Ising model on the pyrochlore lattice, with J₁, J₂, J₃, J₃′, J₄ and J₅

The infinite pyrochlore lattice has sites (0,0,0), (1,1,0), (1,0,1), (0,1,1), repeated with periods (2,2,0), (2,0,2) and (0,2,2), with metric R² = x² + y² + z². Each site has a spin σ = ±1, and H = Σ J σᵢσⱼ, counting each pair once, with couplings labelled by symmetry class.

class | R² | example | pairs per site
1 | 2 | (0,0,0) to (1,1,0) | 3
2 | 6 | (0,0,0) to (2,−1,1) | 6
3 | 8 | (0,0,0) to (−2,2,0), no site at its midpoint | 3
3′ | 8 | (0,0,0) to (2,2,0), a site at its midpoint | 3
4 | 10 | (0,0,0) to (−3,1,0) | 6
5 | 14 | (0,0,0) to (3,2,1) | 12

Bound the ground-state energy per site, E₀, for (J₁, J₂, J₃, J₃′, J₄, J₅) = (5, 1, 1, −1, −1, −1) and (6, 1, 6, 3, 4, 2).

With spatial averages C = ⟨σᵢσⱼ⟩, the energy per site is E = 3J₁C₁ + 6J₂C₂ + 3J₃C₃ + 3J₃′C₃′ + 6J₄C₄ + 12J₅C₅. An inequality that holds in every state of a small cluster can be averaged over all the cluster's symmetry images. That makes it a linear constraint on these moments in any configuration, periodic or not. Below, a, b, c, … are the values on a cluster's sites, in order, and brackets give the classes of their pairs. Each step adds a constraint that the last optimum violates, and minimizes E again. The steps were picked from a wider search, with the final certificate known.

For (5, 1, 1, −1, −1, −1), E = 15C₁ + 6C₂ + 3C₃ − 3C₃′ − 6C₄ − 12C₅. Term by term, E ≥ −45 at the moments (C₁, C₂, C₃, C₃′, C₄, C₅) = (−1, −1, −1, 1, 1, 1).
On the triangle a (0,0,0), b (1,1,0), c (3,−2,1) [ab in class 1; ac, bc in 5], ⟨(a+b−c)²⟩ = 3 + 2C₁ − 4C₅ ≥ 1, as the sum is odd, so L₁ = 1 + C₁ − 2C₅ ≥ 0. It was −2 at the last optimum; now linear programming gives E ≥ −33 at (−1, −1, −1, 1, 1, 0).
On the triangle a (0,0,0), b (−3,1,0), c (0,1,1) [ac in 1; ab, bc in 4], (a−b+c)² ≥ 1 gives L₂ = 1 + C₁ − 2C₄ ≥ 0. It was −2; now E ≥ −27 at (−1, −1, −1, 1, 0, 0).
On (2,2,0), (1,0,1), (3,1,2) [all pairs in class 2], (a+b+c)² ≥ 1 gives L₃ = 1 + 3C₂ ≥ 0. It was −2; now E ≥ −23 at (−1, −1/3, −1, 1, 0, 0).
On (0,0,0), (1,1,0), (1,0,1) [all pairs in class 1], (a+b+c)² ≥ 1 gives L₄ = 1 + 3C₁ ≥ 0. It was −2; now E ≥ −19 at (−1/3, −1/3, −1, 1, 1/3, 1/3).
On (0,0,0), (3,2,1), (1,2,3) [bc in 3; ab, ac in 5], (b+c−a)² ≥ 1 gives L₅ = 1 + C₃ − 2C₅ ≥ 0. It was −2/3; now E ≥ −17 at (−1/3, −1/3, −1/3, 1, 1/3, 1/3).
On (−2,−2,0), (0,0,0), (1,0,1) [bc in 1; ab in 3′; ac in 5], (b+c−a)² ≥ 1 gives L₆ = 1 + C₁ − C₃′ − C₅ ≥ 0. It was −2/3; now E ≥ −15 at (−1/3, −1/3, −1/3, 1/3, 1/3, 1/3).
On a (0,0,0), b (2,2,0), c (0,1,1), d (3,2,1), e (3,1,2), add these lines, whose means follow the arrows:
  ac + bd + de → 3C₁
  be − bc → 0, in class 2
  −ab → −C₃′
  −(cd + ce) → −2C₄
  −(ad + ae) → −2C₅
Over 2⁵ states the least sum is −2, so L₇ = 2 + 3C₁ − C₃′ − 2C₄ − 2C₅ ≥ 0. It was −2/3; now E ≥ −13 at (−1/3, −1/3, −1, 2/3, 1/6, 0).
On a (1,1,0), b (2,2,0), c (1,0,1), d (3,2,1), e (2,0,2), f (3,1,2), g (0,3,3), add:
  ab + ac + bd + ce + df + ef → 6C₁
  ad + ae + bc + bf + cf + de → 6C₂
  af + be + cd → 3C₃
  −(ag + bg + cg + dg + eg + fg) → −6C₅
Over 2⁷ states the least sum is −3, so L₈ = 1 + 2C₁ + 2C₂ + C₃ − 2C₅ ≥ 0. It was −4/3; now E ≥ −9 at (−1/3, −1/3, −1/3, 1, 1/3, −1/3).
The certificate is E + 9 = 3L₇ + 3L₈, in which no term is negative. From above, a search of periodic cells suggests σ = −1 only at (0,0,0), (1,5,0), (1,0,1), (3,2,1), (2,3,1), (0,5,1), (0,2,2), (1,3,2), with periods (2,0,2), (2,4,−2), (−2,4,2) (16-site cell). Per cell 32 of 48, 48 of 96, 32 of 48, 16 of 48, 32 of 96 and 96 of 192 pairs are antiparallel, and the moments are (−1/3, 0, −1/3, 1/3, 1/3, 0), so E₀ = −9.
Relative to the ordering energy (a uniformly random configuration’s energy minus this one’s), 9, the gap went 400%, 267%, 200%, 156%, 111%, 89%, 67%, 44%, 0, and dropping one constraint reopens it to 22% (L₇) or 44% (L₈). The simpler choice of σ = −1 only where 2x + y ≡ 0, 1 mod 4 (8-site cell) has moments (−1/3, 1/3, −1/3, −1/3, −1/3, 1/3), so the certificate's nonzero term is L₇ = 4/3, and it lies 3·(4/3) = 4 above the lower bound.

For (6, 1, 6, 3, 4, 2), E = 18C₁ + 6C₂ + 18C₃ + 9C₃′ + 24C₄ + 24C₅. With L₁ to L₈, E ≥ −83 at (−1/3, −1/3, −1, −1, −1, −1).
On a (2,0,−2), b (3,−1,0), c (0,0,0), d (2,2,0), e (2,−1,1), f (0,1,1), g (3,2,1), add:
  be + cf + dg → 3C₁
  ab + ce + df → 3C₂
  ac → C₃
  ad + cd + ef → 3C₃′
  ae + bc + bd + bg + de + eg + fg → 7C₄
  af + ag + bf + cg → 4C₅
Over 2⁷ states the least sum is −3, so L₉ = 3 + 3C₁ + 3C₂ + C₃ + 3C₃′ + 7C₄ + 4C₅ ≥ 0. It was −14; now E ≥ −303/7 at (−1/3, 1, −1, 1, −3/7, −1).
On a (3,−1,0), b (0,0,0), c (1,1,0), d (3,−2,1), e (1,0,1), f (0,−2,2), g (2,1,3), add:
  ad + bc − (be + ce) → 0, in class 1
  −(ae + ef + eg) → −3C₂
  ac + bf → 2C₃
  −de → −C₃′
  ab + cg + df → 3C₄
  af + ag + bd + bg + cd + cf + dg + fg → 8C₅
Over 2⁷ states the least sum is −3, so L₁₀ = 3 − 3C₂ + 2C₃ − C₃′ + 3C₄ + 8C₅ ≥ 0. It was −86/7; now E ≥ −271/9 at (−1/3, 7/27, −1, −1, 1/3, −5/18).
On a (3,−1,0), b (0,0,0), c (1,1,0), d (2,2,0), e (3,2,1), f (1,−1,2), g (3,1,2), add:
  bc + cd + de + eg → 4C₁
  bf + ce + dg → 3C₂
  ac + ag + cg → 3C₃
  af + bd + cf + fg → 4C₃′
  ab + ad + ae → 3C₄
  be + bg + df + ef → 4C₅
Over 2⁷ states the least sum is −3, so L₁₁ = 3 + 4C₁ + 3C₂ + 3C₃ + 4C₃′ + 3C₄ + 4C₅ ≥ 0. It was −14/3; now E ≥ −3625/149 at (−1/3, 1/3, −341/447, 17/149, −65/149, 53/447).
On a (3,0,−1), b (3,−1,0), c (0,0,0), d (1,1,0), e (1,0,1), f (0,1,1), g (3,2,1), k (3,1,2), add:
  2(ab + cf + gk) + cd + ce + df + ef → 10C₁
  ad + be + dg + ek → 4C₂
  2(ag + bk) + ae + bd + dk + eg → 8C₃
  2(ac + ak + bc + bg + fg + fk) → 12C₄
  2(af + bf + cg + ck) → 8C₅
Over 2⁸ states the least sum is −6, so L₁₂ = 3 + 5C₁ + 2C₂ + 4C₃ + 6C₄ + 4C₅ ≥ 0. It was −476/149; now E ≥ −12393/613 at (−83/613, 1, −335/613, −491/613, −311/613, 139/613).
On a (1,1,0), b (2,2,0), c (1,0,1), d (0,1,1), e (3,2,1), f (2,3,1), g (2,0,2), k (3,1,2), l (2,1,3), m (0,3,3), add:
  ad + bf + cd + ef + gl + kl → 6C₁
  ak + bg + ce + df + dl + fl → 6C₃
  2(dm + fm + lm) → 6C₃′
  al + bl + cf + de + dk + fg → 6C₄
  am + bm + cm + em + gm + km → 6C₅
Over 2¹⁰ states the least sum is −6, so L₁₃ = 1 + C₁ + C₃ + C₃′ + C₄ + C₅ ≥ 0. It was −468/613; now E ≥ −1101/59 at (227/295, −38/295, −1, −93/295, −114/295, −4/59).
On a (2,0,−2), b (0,2,−2), c (3,0,−1), d (0,3,−1), e (0,0,0), f (1,0,1), g (0,1,1), k (3,2,1), l (2,3,1), add:
  ef + eg + fg → 3C₁
  ab + ae + be + cf + ck + dg + dl + fk + gl → 9C₃
  af + bg + ce + de + fl + gk → 6C₄
  ad + ag + ak + bc + bf + bl + cg + cl + df + dk + ek + el → 12C₅
Over 2⁹ states the least sum is −6, so L₁₄ = 2 + C₁ + 3C₃ + 2C₄ + 4C₅ ≥ 0. It was −376/295; now E ≥ −1026/61 at (−5/61, 23/122, −14/61, −17/61, −25/122, −25/122).
The certificate is E + 1026/61 = (345/488)L₉ + (147/488)L₁₀ + (153/244)L₁₁ + (177/122)L₁₂ + (285/61)L₁₃ + (705/488)L₁₄. Take σ = −1 only at (1,1,−4), (1,0,−3), (3,1,−2), (0,2,−2), (1,3,−2), (1,−2,−1), (−2,1,−1), (2,1,−1), (−1,4,−1), (3,4,−1), (1,−3,0), (−1,−1,0), (−4,0,0), (0,0,0), (4,0,0), (2,2,0), (−1,3,0), (3,3,0), (0,−3,1), (3,−2,1), (−2,−1,1), (2,−1,1), (−3,0,1), (1,0,1), (0,1,1), (4,1,1), (−2,3,1), (1,4,1), (0,5,1), (0,−2,2), (−1,1,2), (3,1,2), (−4,2,2), (−2,4,2), (2,4,2), (−1,5,2), (2,−3,3), (−1,0,3), (3,0,3), (5,2,3), (0,3,3), (4,3,3), (2,5,3), (0,0,4), (4,0,4), (1,1,4), (−2,2,4), (2,2,4), (3,3,4), (0,4,4), (4,4,4), (2,−1,5), (0,1,5), (−1,2,5), with periods (6,6,0), (6,0,6), (0,6,6) (108-site cell). Per cell 208 of 324, 240 of 648, 184 of 324, 208 of 324, 328 of 648 and 784 of 1296 pairs are antiparallel, and the moments are (−23/81, 7/27, −11/81, −23/81, −1/81, −17/81), so −1026/61 ≤ E₀ ≤ −125/9. The gap, (345/488)·(82/81) + (147/488)·(14/27) + (153/244)·(2/9) + (177/122)·(52/81) + (285/61)·(2/27) + (705/488)·(4/9) = 1609/549, comes from L₉ = 82/81, L₁₀ = 14/27, L₁₁ = 2/9, L₁₂ = 52/81, L₁₃ = 2/27 and L₁₄ = 4/9. The search did not close it.
Relative to the ordering energy, 125/9, the gap went 498%, 212%, 117%, 75%, 46%, 34%, 21%, and dropping one constraint widens it to 41% (L₉), 24% (L₁₀), 28% (L₁₁), 39% (L₁₂), 46% (L₁₃) or 34% (L₁₄). The simpler choice of σ = −1 only where 9x + 7y + z ≡ 0, 2, 6, 8, 14, 20 mod 24 (24-site cell) has moments (−1/6, 2/9, −2/9, −2/9, −1/18, −7/36), so the certificate's nonzero terms are L₉ = 10/9, L₁₀ = 7/18, L₁₁ = 1/2, L₁₂ = 11/18, L₁₃ = 5/36 and L₁₄ = 5/18, and it lies (345/488)·(10/9) + (147/488)·(7/18) + (153/244)·(1/2) + (177/122)·(11/18) + (285/61)·(5/36) + (705/488)·(5/18) = 577/183 above the lower bound.

The searches whose results were kept took 2 s.